LiBe⁶⁺ at a bond length of 0.25: finding a lower bound with a short, complete proof

An electron moves around two fixed nuclei on the z axis: A, of charge 4, at z = −0.125, and B, of charge 3, at z = 0.125. Its distances are a from A and b from B. E is the ground-state energy. In atomic units, without the constant Coulomb energy between A and B,
  H = −∇²/2 + V, with V = −4/a − 3/b.
A large variational calculation gives a computed E, which guides the searches but is not used in the proofs. The task is to prove a lower bound without a basis set, and to find an upper bound.

The configurations are |a − b| ≤ 0.25 ≤ a + b. Let c = (a² + b² − 0.0625)/(2ab), the cosine of the angle between the directions to A and B. The lowest state is unique and has no nodes, so it is a function of a and b. With Δ = ∇²,
  |∇a|² = 1, |∇b|² = 1, ∇a·∇b = c, Δa = 2/a, Δb = 2/b.

The local energy of φ = exp(−S) is
  W = Hφ/φ = V + ΔS/2 − |∇S|²/2.
For any state ψ of this form, integration by parts gives ⟨ψ|H − W|ψ⟩ = ∫|∇ψ − ψ∇φ/φ|²/2 ≥ 0, so E ≥ inf W (Barta's inequality). Here S must be finite inside the region. It may have cusps, but no kink across a surface, which would add a delta function to W. To be checked by hand, the proof must be short, so allow at most 25 terms in the numerator of W minus a constant, as one fraction in a and b. Limits are for ε → 0⁺. Proved bounds are rounded outwards, the window comes from the printed bounds, and its percentage is rounded up.

A beam search adds simple terms to S one at a time, within that limit, with constants sized from the variational calculation. At each step it keeps up to three forms of S, judged by their gap to the computed E and the length of the numerator, and in all it tries about 45. The steps below retrace the start of the winning form, and show in hindsight that all but the last fall short of the final bound. Each new term is compared with others that are picked afterwards, from those that do clearly worse, or from the best few of those that are too long for the search.

Start with S = αa + βb, for which
  W = (α − 4)/a + (β − 3)/b − α²/2 − β²/2 − αβc.
A search over simple configurations finds a few that bound inf W from above.
  At a = 0.25 + ε, b = ε (at B), εW tends to C₁ = β − 3, which must not be negative.
  At a = ε, b = 0.25 + ε (at A), εW tends to C₂ = α − 4, which must not be negative.
  At a = 0.45, b = 0.2 (on the axis, on the side of B), W is W₁ = −α²/2 − αβ − β²/2 + 20α/9 + 5β − 215/9.
So inf W ≤ W₁ + 2C₁ + 43C₂/9 = −α²/2 − αβ − β²/2 + 7α + 7β − 49 = −49/2 − (α + β − 7)²/2. Whatever the coefficients, that is at most −24.5.

Some candidates for a term γf, with all the coefficients optimized (computed):
  f | terms in the numerator | best γ | inf W
  (a − b)⁵ | 48 | no gain (meaning under about 1% of what is left to gain)
  ln(a + b) | 15 | no gain
  ab/(a + b) | 20 | 2.8 | −21.2
  ln(0.05 + (a − b)²) | 28 | −0.13 | −20.3
  ln(0.3 + a) | 12 | no gain
  b/(0.3 + a) | 21 | −0.69 | −23.0
  (a − b)² | 15 | −1.6 | −19.2
The winning form has f = (a − b)², for which Δf = 12 − 4a/b − 4b/a − 4c, so that S = αa + βb + γ(a − b)².
The winning form has one more term, ln(0.3 + a), which raises inf W to about −19.01 (computed). But no short proof is found beyond this step, so stop here.
This step's optimum has α ≈ 3.44, β ≈ 2.34 and γ ≈ −1.59. To leave room to round the coefficients, aim for E ≥ −19.3. No short proof of that is found, so settle for E ≥ −19.5.

Round the coefficients to fractions one at a time, optimizing the rest again. Repeat with larger denominators, and keep the shortest proof found. With S = 17a/5 + 12b/5 − 8(a − b)²/5,
  ∂S/∂a = 17/5 − 16(a − b)/5
  ∂S/∂b = 12/5 + 16(a − b)/5
  ΔS = 34/(5a) + 24/(5b) − 96/5 + 32a/(5b) + 32b/(5a) + 32c/5
Multiply W + 19.5 by D = 200ab, which is positive, one part at a time:
  D(V + 19.5) = −600a − 800b + 3900ab
  DΔS/2 = −20 + 480a + 680b + 960a² − 1920ab + 960b²
  D|∇S|²/2 = 4ab(17 − 16a + 16b)² + (17 − 16a + 16b)(3 + 4a − 4b)(−1 + 16a² + 16b²) + 64ab(3 + 4a − 4b)²
    = −51 − 20a + 20b + 880a² + 1604ab + 880b² + 320a³ − 960a²b + 960ab² − 320b³ − 1024a⁴ + 4096a³b − 6144a²b² + 4096ab³ − 1024b⁴
  N = D(W + 19.5) = 31 − 100a − 140b + 80a² + 376ab + 80b² − 320a³ + 960a²b − 960ab² + 320b³ + 1024a⁴ − 4096a³b + 6144a²b² − 4096ab³ + 1024b⁴
Put a = v/4 + w and b = 1/4 − v/4 + w, with 0 ≤ v ≤ 1 and w ≥ 0. Then
  N = 10 − 38.5v − 106w + 142.5v² + 536w² − 168v³ + 64v⁴
Rounding each coefficient down gives N ≥ 0.5Q, where
  Q = 20 − 77v − 212w + 284v² + 1072w² − 336v³ + 128v⁴
    Its terms come closest to cancelling near v = 1, w = 0.1, so try simple squares, including some that are small there, and choose among them by linear programming:
    = 17(1 − 4v)²(1 − v)²/2 + 32(1 − 10w)²/3 + 8v(1 − v³) + 5/6 + 4w/3 + 7v²/2 + 16w²/3 + 4v³
In the final forms, every term is a product of squares and of factors that are nonnegative in the allowed ranges, so W ≥ −19.5 everywhere, and E ≥ −19.5.

For an upper bound, try ψ = P exp(−S), with S = α(a + b) and P a polynomial. With the parameters optimized (computed), a constant polynomial gives −18.493.
For one more term in it, 13 candidates are tried. The best, and a few of those that do clearly worse, would give:
  (a − b)²: −18.547
  (a − b)³: −18.548
  b³: −18.495
  b: −18.613
  a³: −18.501
Keep b.

Take S = 10(a + b)/3 and P = 2 + 3b. By the variational principle E ≤ ⟨WP² + |∇P|²/2⟩/⟨P²⟩, where ⟨X⟩ is the mean of X with weight exp(−2S). Here
  W = V + ΔS/2 − |∇S|²/2 = −2/(3a) + 1/(3b) − 100(1 + c)/9
  P² = 4 + 12b + 9b²
  |∇P|²/2 = 9/2
Put a = 0.125(λ + μ) and b = 0.125(λ − μ). The volume element is proportional to λ² − μ², with μ from −1 to 1 and λ from 1 to ∞. Every integrand is then a polynomial times exp(−kλ), and the integrals Aₙ of λⁿ exp(−kλ) obey Aₙ = A₀ + nAₙ₋₁/k. This gives ⟨1/a⟩ = 480/97, ⟨1/b⟩ = 480/97, ⟨b/a⟩ = 122/97, ⟨b²/a⟩ ≈ 0.3796, ⟨b⟩ ≈ 0.2765, ⟨c⟩ = 47/97, ⟨b²⟩ ≈ 0.09553, ⟨bc⟩ = 673/3880 and ⟨b²c⟩ ≈ 0.07040.
With the exact means, ⟨P²⟩ ≈ 8.17831 and ⟨WP² + |∇P|²/2⟩ ≈ −152.180, which proves E ≤ −18.607.

Together, −19.5 ≤ E ≤ −18.607, a window of 0.893. The continuum starts at 0, so the state is bound, and the window is at most 4.8% of its binding energy.